Free energy of the spin-½ XYZ model on the triangle-centred kagome lattice at T = 10

The infinite triangle-centred kagome lattice has sites A to E in each cell (x,y). The bonds are A–B, A–C(−1,0), A–E(0,−1), B–C, B–C(−1,0), B–D, B–E, B–E(0,−1), C–D, C–E, C–E(1,−1), D–E and their translates, where a bare letter means cell 0. Each site has Pauli matrices X, Y, Z, and H is the sum of XᵢXⱼ − 2 YᵢYⱼ + 3 ZᵢZⱼ over bonds. Bound f = −T ln tr e^(−H/T) per site.

Bounds are rounded outwards (lower ones down, upper ones up). Gaps and their scale Δ come from the printed numbers, and Δ is rounded up.

Cover the lattice with copies of a tile of N sites. The product of their Gibbs states gives Nf ≤ −T ln tr e^(−H_tile/T) + ⟨cut bonds⟩ (Gibbs–Bogoliubov). For a lower bound, put bonds related by H's symmetries in one class, and divide each coupling in the tile by the share of its class that the tiles keep. H is then the mean of that tiling's symmetric images, and as f is concave in H, Nf is at least the scaled tile's free energy.

The tile 1 = A, 2 = B, 3 = C, 4 = D, 5 = E has the trace 2e^(1.53) + 2e^(1.20) + 4e^(0.84) + 2e^(0.58) + 4e^(0.38) + … ≈ 46.9786, and the cut bonds average zero, so f ≤ −7.6993. Scaling 1–2, 2–4, 3–4, 4–5 by 3/2 and 2–3, 2–5, 3–5 by 2 makes the trace 2e^(2.61) + 2e^(2.10) + 2e^(1.46) + 2e^(1.36) + 2e^(0.98) + … ≈ 85.15, so f ≥ −8.8889.

These are the bounds from the most compact tiles found, with times that leave out that search.
N | bonds kept | f ≥ | f ≤ | time
5 | 7 of 12 | −8.8889 | −7.6993 | 0.02 s
10 | 16 of 24 | −8.6842 | −7.7998 | 0.5 s

Now order the sites by y, then x, then letter. Give each a shield, a few earlier sites, and let h be its bonds to earlier sites. By strong subadditivity, f is at least the mean over sites of ⟨h⟩ − T[S(site and shield) − S(shield)]. Each term alone is at least −T ln λmax(R), where R is e^(−h/T) traced over the site.
A has the earlier neighbours C(−1,0), E(0,−1), and R has eigenvalues 2.000, 2.176, 2.385, 2.511. Its shield then grows by E(1,−1), E(−1,0).
B has the earlier neighbours A, C(−1,0), E(0,−1), and R has eigenvalues 2.131 (×4), 2.383 (×2), 3.002 (×2). Its shield then grows by E(1,−1).
C has the earlier neighbours B, E(1,−1), and R has eigenvalues 2.000, 2.176, 2.385, 2.511. Its shield then grows by E(2,−1), E(−1,0).
D has the earlier neighbours C, B, and R has eigenvalues 2.000, 2.176, 2.385, 2.511. Its shield then grows by E(−1,0), E(2,−1).
E has the earlier neighbours D, C, B, and R has eigenvalues 2.131 (×4), 2.383 (×2), 3.002 (×2). Its shield then grows by E(−1,0).
So −2 ln(2.511 × 3.002 × 2.511 × 2.511 × 3.002) gives f ≥ −9.93. The Markov entropy decomposition instead minimizes that mean over density matrices that agree wherever their images under H's symmetries overlap, with shields grown to k sites. Its gap to the best tiling's f ≤ −7.7998 is given relative to Δ = 1.30, the most that the best lower bound lets f lie below −T ln 2.
k | unknown averages | f ≥ | gap/Δ | time
2 | 18 | −8.2905 | 38% | 0.2 s
3 | 93 | −8.2662 | 36% | 0.3 s
4 | 381 | −8.2234 | 33% | 1 s

These are some uncertified averages in the density matrices that attain those bounds, with a dash where none of them holds the sites.
average | k = 2 | k = 3 | k = 4
⟨XX⟩ on A, B | −0.027 | −0.026 | −0.029
⟨YY⟩ on A, B | 0.255 | 0.250 | 0.237
⟨ZZ⟩ on A, B | −0.147 | −0.143 | −0.150
⟨XX⟩ on B, C | −0.019 | −0.022 | −0.028
⟨YY⟩ on B, C | 0.290 | 0.278 | 0.238
⟨ZZ⟩ on B, C | −0.149 | −0.151 | −0.149
⟨ZZ⟩ on A, E(1,−1) | – | −0.039 | −0.003
⟨ZZ⟩ on C(−1,0), E(1,−1) | – | −0.034 | −0.005
⟨ZZ⟩ on E(0,−1), E(1,−1) | – | 0.140 | −0.008

With translations as the only lattice symmetry, k = 3 gives −8.3117. For comparison, the high-temperature series −T ln 2 − (84/5)T⁻¹ + (232/5)T⁻² + (247/5)T⁻³ is no bound. It is set beside the bounds on f here.
T | k = 3 ≥ | tiles ≤ | series
40 | −28.131 | −27.988 | −28.116
20 | −14.616 | −14.355 | −14.581
10 | −8.267 | −7.799 | −8.098
5 | −5.704 | −4.869 | −4.575
5/2 | −5.113 | −3.795 | 2.133